Three Coulomb attractions of strengths 1, 1 and 6 between masses 2, 2 and 3

In the 3D continuum (ħ = 1), three particles with masses 2, 2 and 3 have
H = p₁²/4 + p₂²/4 + p₃²/6 − 1/r₁₂ − 1/r₁₃ − 6/r₂₃.
E is the bottom of the spectrum at zero total momentum, with no exchange symmetry imposed.

Final and intermediate bounds are rounded outwards (lower ones down, upper ones up), with their coefficients rounded in the safe direction and the minima after the result to the nearest. Gaps come from the printed bounds.

1. Pairs. If the momentum k is conjugate to a separation r, then ak² − g/r is a hydrogen atom, so at least −g²/(4a). A sum of such terms is at least the sum of their minima. If each particle splits its kinetic energy equally among its pairs, they get a = 1/4, 5/24, 5/24, and E ≥ −(1/(1/4) + 1/(5/24) + 36/(5/24))/4 = −45.4.

2. Pairs at zero total momentum. Each of these momenta is conjugate to its pair's separation, and is squared using p₁ + p₂ + p₃ = 0:
k₁₂ = 0.9p₁ − p₂/10, k₁₂² = 0.9p₁² + p₂²/10 − 0.09p₃²
k₁₃ = 0.9p₁ − p₃/10, k₁₃² = 0.9p₁² − 0.09p₂² + p₃²/10
k₂₃ = 0.6p₂ − 0.4p₃, k₂₃² = −0.24p₁² + 0.6p₂² + 0.4p₃²
The kinetic energy is at least 0.194k₁₂² + 0.193k₁₃² + 0.412k₂₃², term by term:
p₁²: 0.9·0.194 + 0.9·0.193 − 0.24·0.412 ≤ 1/4
p₂²: 0.1·0.194 − 0.09·0.193 + 0.6·0.412 ≤ 1/4
p₃²: −0.09·0.194 + 0.1·0.193 + 0.4·0.412 ≤ 1/6
So E ≥ −(1/0.194 + 1/0.193 + 36/0.412)/4 ≥ −24.43.

3. Local energy. The positive ψ = exp(−r₁₂ − 1.2r₁₃ − 7.2r₂₃) cancels every 1/r, and by Barta's inequality E is at least the least value of
Hψ/ψ = −1/2 − 0.6 − 21.6 − 0.6·cos θ₁ − 3.6·cos θ₂ − 2.88·cos θ₃,
where θᵢ is the triangle's angle at i. With unit vectors eᵢ along the opposite sides, taken round the triangle, Σ wᵢ cos θᵢ = w₁w₂w₃(Σ 1/wᵢ² − |Σ eᵢ/wᵢ|²)/2. Here that vector's length is at least 5/3 − 5/18 − 25/72 ≥ 0, so the cosine terms are largest on a line with particle 1 in the middle, where they give 3.6 + 2.88 − 0.6 = 5.88. So E ≥ −28.58.

4. A trial state. Any state's mean energy bounds E from above. Put r₁₂ = x + y, r₁₃ = x + z, r₂₃ = y + z, with volume r₁₂r₁₃r₂₃ dx dy dz. For the weight exp(−αx − βy − γz), let Π = αβγ. In units of 1/Π³, the overlap (the integral of 1) is 2(α + β + γ)(αβ + αγ + βγ) − 4Π, and the integral of 1/r₁₂ is 2α²β² + (α + β + γ)Π. By parts, ψ = e^(−F) has ⟨p²⟩ = ⟨∇²F⟩/2. Take ψ = exp(−r₁₂/2 − r₁₃ − 4r₂₃).
ψ² has (α, β, γ) = (3, 9, 10), Π = 270 and overlap 2·22·147 − 4·270 = 5388. 1/r₁₂ gives 2·27² + 5940 = 7398, 1/r₁₃ gives 2·30² + 5940 = 7740 and 1/r₂₃ gives 2·90² + 5940 = 22140.
Then p₁² gives (1/2)·7398 + 7740 = 11439, p₂² gives (1/2)·7398 + 4·22140 = 92259 and p₃² gives 7740 + 4·22140 = 96300. The kinetic energy is (1/4)·11439 + (1/4)·92259 + (1/6)·96300 = 83949/2 and the net attraction is 7398 + 7740 + 6·22140 = 147978.
Multiplying the exponents by λ gives ⟨H⟩ ≤ 7.7904λ² − 27.464λ. At λ ≈ 1.763, E ≤ −27.464²/(4·7.7904) ≤ −24.20.

Result: −24.43 ≤ E ≤ −24.20. Relative to the trial state's total binding, 24.20, the gaps are 87.6% (equal shares), 0.95% (tuned shares) and 18.1% (local energy). A large basis gives −24.24 (uncertified), 0.19 above the lower bound and 0.04 below the upper.

Since ⟨k²⟩ ≥ ⟨1/r⟩², step 2 also shows that the true ground state has Σ a(⟨1/r⟩ − g/(2a))² ≤ 24.43 − 24.20 = 0.23. Hence
⟨1/r₁₂⟩ lies within √(0.23/0.194) of 1/(2·0.194), so between 1.48 and 3.67; the trial state has 2.42.
⟨1/r₁₃⟩ lies within √(0.23/0.193) of 1/(2·0.193), so between 1.49 and 3.69; the trial state has 2.53.
⟨1/r₂₃⟩ lies within √(0.23/0.412) of 6/(2·0.412), so between 6.53 and 8.03; the trial state has 7.24.

Second case. Three particles with masses 2, 2 and 3 have
H = p₁²/4 + p₂²/4 + p₃²/6 − 1/r₁₂ − 2/r₁₃ − 2/r₂₃.

1. Pairs. If each particle splits its kinetic energy equally among its pairs, they get a = 1/4, 5/24, 5/24, and E ≥ −(1/(1/4) + 2·4/(5/24))/4 = −10.6.

2. Pairs at zero total momentum.
k₁₂ = p₁/2 − p₂/2, k₁₂² = p₁²/2 + p₂²/2 − p₃²/4
k₁₃ = 2p₁/3 − p₃/3, k₁₃² = 2p₁²/3 − 2p₂²/9 + p₃²/3
k₂₃ = 2p₂/3 − p₃/3, k₂₃² = −2p₁²/9 + 2p₂²/3 + p₃²/3
The kinetic energy is at least 5k₁₂²/24 + 21k₁₃²/64 + 21k₂₃²/64, term by term:
p₁²: (1/2)(5/24) + (2/3)(21/64) − (2/9)(21/64) = 1/4
p₂²: (1/2)(5/24) − (2/9)(21/64) + (2/3)(21/64) = 1/4
p₃²: −(1/4)(5/24) + (1/3)(21/64) + (1/3)(21/64) = 1/6
So E ≥ −(1/(5/24) + 2·4/(21/64))/4 = −766/105 ≥ −7.296.

3. Local energy. The positive ψ = exp(−r₁₂ − 2.4r₁₃ − 2.4r₂₃) cancels every 1/r, and by Barta's inequality E is at least the least value of
Hψ/ψ = −1/2 − 2.4 − 2.4 − 1.2·cos θ₁ − 1.2·cos θ₂ − 1.92·cos θ₃,
where θᵢ is the triangle's angle at i. Dropping the square leaves (1.92·1.2/1.2 + 1.92·1.2/1.2 + 1.2·1.2/1.92)/2 = 2.295. So E ≥ −7.595.

4. A trial state. Take ψ = exp(−r₁₂/2 − r₁₃ − r₂₃).
ψ² has (α, β, γ) = (3, 3, 4), Π = 36 and overlap 2·10·33 − 4·36 = 516. 1/r₁₂ gives 2·9² + 360 = 522, 1/r₁₃ gives 2·12² + 360 = 648 and 1/r₂₃ gives 2·12² + 360 = 648.
Then p₁² gives (1/2)·522 + 648 = 909, p₂² gives (1/2)·522 + 648 = 909 and p₃² gives 648 + 648 = 1296. The kinetic energy is (1/4)·909 + (1/4)·909 + (1/6)·1296 = 1341/2 and the net attraction is 522 + 2·648 + 2·648 = 3114.
Multiplying the exponents by λ gives ⟨H⟩ ≤ 1.2995λ² − 6.0348λ. At λ ≈ 2.322, E ≤ −6.0348²/(4·1.2995) ≤ −7.006.

Result: −7.296 ≤ E ≤ −7.006. Relative to the trial state's total binding, 7.006, the gaps are 51.3% (equal shares), 4.1% (tuned shares) and 8.4% (local energy). A large basis gives −7.012 (uncertified).

Since ⟨k²⟩ ≥ ⟨1/r⟩², step 2 also shows that the true ground state has Σ a(⟨1/r⟩ − g/(2a))² ≤ 7.296 − 7.006 = 0.29. Hence
⟨1/r₁₂⟩ lies within √(0.29/(5/24)) of 1/(2·(5/24)), so between 1.22 and 3.58; the trial state has 2.35.
⟨1/r₁₃⟩ lies within √(0.29/(21/64)) of 2/(2·(21/64)), so between 2.10 and 3.99; the trial state has 2.92.
⟨1/r₂₃⟩ lies within √(0.29/(21/64)) of 2/(2·(21/64)), so between 2.10 and 3.99; the trial state has 2.92.

Third case. Three particles with masses 2, 2 and 3 have
H = p₁²/4 + p₂²/4 + p₃²/6 − 1/r₁₂ − 4/r₁₃ − 4/r₂₃.

1. Pairs. If each particle splits its kinetic energy equally among its pairs, they get a = 1/4, 5/24, 5/24, and E ≥ −(1/(1/4) + 2·16/(5/24))/4 = −39.4.

2. Pairs at zero total momentum.
k₁₂ = p₁/2 − p₂/2, k₁₂² = p₁²/2 + p₂²/2 − p₃²/4
k₁₃ = 0.73p₁ − 0.27p₃, k₁₃² = 0.73p₁² − 0.1971p₂² + 0.27p₃²
k₂₃ = 0.73p₂ − 0.27p₃, k₂₃² = −0.1971p₁² + 0.73p₂² + 0.27p₃²
The kinetic energy is at least 0.115k₁₂² + 0.361k₁₃² + 0.361k₂₃², term by term:
p₁²: (1/2)·0.115 + 0.73·0.361 − 0.1971·0.361 ≤ 1/4
p₂²: (1/2)·0.115 − 0.1971·0.361 + 0.73·0.361 ≤ 1/4
p₃²: −(1/4)·0.115 + 0.27·0.361 + 0.27·0.361 ≤ 1/6
So E ≥ −(1/0.115 + 2·16/0.361)/4 ≥ −24.34.

3. Local energy. The positive ψ = exp(−r₁₂ − 4.8r₁₃ − 4.8r₂₃) cancels every 1/r, and by Barta's inequality E is at least the least value of
Hψ/ψ = −1/2 − 9.6 − 9.6 − 2.4·cos θ₁ − 2.4·cos θ₂ − 7.68·cos θ₃,
where θᵢ is the triangle's angle at i. Dropping the square leaves (7.68·2.4/2.4 + 7.68·2.4/2.4 + 2.4·2.4/7.68)/2 = 8.055. So E ≥ −27.76.

4. A trial state. Take ψ = exp(−r₁₂/2 − 3r₁₃/2 − 3r₂₃/2).
ψ² has (α, β, γ) = (4, 4, 6), Π = 96 and overlap 2·14·64 − 4·96 = 1408. 1/r₁₂ gives 2·16² + 1344 = 1856, 1/r₁₃ gives 2·24² + 1344 = 2496 and 1/r₂₃ gives 2·24² + 1344 = 2496.
Then p₁² gives (1/2)·1856 + (3/2)·2496 = 4672, p₂² gives (1/2)·1856 + (3/2)·2496 = 4672 and p₃² gives (3/2)·2496 + (3/2)·2496 = 7488. The kinetic energy is (1/4)·4672 + (1/4)·4672 + (1/6)·7488 = 3584 and the net attraction is 1856 + 4·2496 + 4·2496 = 21824.
Multiplying the exponents by λ gives ⟨H⟩ ≤ 2.5455λ² − 15.5λ. At λ ≈ 3.045, E ≤ −15.5²/(4·2.5455) ≤ −23.59.

Result: −24.34 ≤ E ≤ −23.59. Relative to the trial state's total binding, 23.59, the gaps are 67.0% (equal shares), 3.2% (tuned shares) and 17.7% (local energy). A large basis gives −23.66 (uncertified).

In the trial state at λ = 3.045, ⟨p₁²⟩ ≈ 30.766, ⟨p₂²⟩ ≈ 30.766 and ⟨p₃²⟩ ≈ 49.310. The pair terms of step 2 then average:
12: 0.115·18.439 − 4.0139 ≈ −1.89, against the minimum −2.17
13: 0.361·29.709 − 4·5.3980 ≈ −10.87, against the minimum −11.08
23: 0.361·29.709 − 4·5.3980 ≈ −10.87, against the minimum −11.08